A one-dimensional cluster ABC with contact forces

The real line holds one particle A of mass 3, one particle B of mass 5 and one particle C of mass 1. H = Σpᵢ²/2mᵢ + Σgᵢⱼδ(xᵢ − xⱼ) over three pairs (ħ = 1), where g(AB) = −4, g(AC) = −4 and g(BC) = 1. Is ABC stable, and where is the bottom E of its spectrum?

Decimal bounds, including those on the margin of stability, are rounded outwards (lower ones down, upper ones up). Percentages come from the printed bounds.

A pair of reduced mass μ has the cusp exp(−κ|x|), with κ = −μg: κ(AB) = 4 × 15/8 = 15/2, κ(AC) = 4 × 3/4 = 3 and κ(BC) = −1 × 5/6 = −5/6. So AB is bound at −½ × 15/2 × 4 = −15 and AC is bound at −½ × 3 × 4 = −6.

Hall–Post: the internal kinetic energy is the sum of the pairs' relative ones with weights (mᵢ + mⱼ)/9, and each weight divides that pair's energy. Dropping the BC repulsion leaves E ≥ −15/(8/9) − 6/(4/9) = −243/8 = −30.3750.

Barta: E is at least the least Hψ/ψ of any positive ψ. The product ψ of the three cusps cancels every δ, and decays in each gap at the rate a = Σκ of the pairs spanning it. With vᵢ = −∂ᵢ ln ψ/mᵢ, the three orderings up to reflection have
ordering | a | v | Hψ/ψ = −Σ½mv² | probability
ABC | 21/2, 13/6 | −7/2, 5/3, 13/6 | −147/8 − 125/18 − 169/72 = −83/3 | 10/29
ACB | 21/2, 20/3 | −7/2, 23/6, 4/3 | −147/8 − 529/72 − 40/9 = −181/6 | 13/116
BAC | 20/3, 13/6 | −4/3, 3/2, 13/6 | −40/9 − 27/8 − 169/72 = −61/6 | 63/116
The least value, in ACB, proves E ≥ −181/6 ≥ −30.1667. The probabilities go as 1/Πa, and averaging gives E ≤ −3209/174 ≤ −18.4425.

The v need not be a gradient. Squaring ∂ᵢ + mᵢvᵢ proves E ≥ −max Σ½mv² whenever the separation speeds of two neighbours, before and after their exchange, add up to at least −2g: 8 for AB, 8 for AC and −2 for BC. The optimum rounds to this, with v reversed and negated in mirror images.
ordering | v | Σ½mv²
ABC | −2.95, 1.38, 1.98 | 19.77495
ACB | −2.74, 3.54, 0.94 | 19.7362
BAC | −1.82, 1.85, 3.57 | 19.7872
In ABC, for instance, AB has 4.33 + 3.67 = 8 with BAC and BC has 0.6 − 2.6 = −2 with ACB. Hence E ≥ −19.7872.

For an upper bound, let the rate in a gap depend freely on the two groups that it separates: a = 9.7 for A–BC, 7.6 for B–AC and 2.7 for C–AB.
ordering | probability | v | Σ½mv² | contacts Σga
ABC | 0.3800 | −97/30, 1.4, 2.7 | 24.23 | −38.8 + 2.7 = −36.1
ACB | 0.1350 | −97/30, 2.1, 1.52 | 23.66 | −38.8 + 7.6 = −31.2
BAC | 0.4850 | −1.52, 49/30, 2.7 | 13.42 | −30.4 − 10.8 = −41.2
The unrounded entries give E ≤ −19.0014, and sums of 3, 8 and 24 such functions give −19.1245, −19.2519 and −19.2726 (0.71 s).

Against E ≤ −19.2726, relative gaps are 58% for Hall–Post, 57% for Barta and 2.6% for the unrounded v, whose bound is −19.7731 (9 ms). Dropping the BC repulsion lowers that to −21.739. Uncertified, the optimum's multipliers (and the trial state) give probability 0.406 (0.457) to BAC, 0.418 (0.403) to ABC and 0.176 (0.140) to ACB, while ⟨δ⟩ is 7.40 (7.42) for AB, 2.90 (2.69) for AC and 1.65 (1.93) for BC.

Thresholds are −15 for C + AB, −6 for B + AC and 0 for A + BC. So ABC is stable, by at least 4.2726 and at most 4.7731, against C + AB.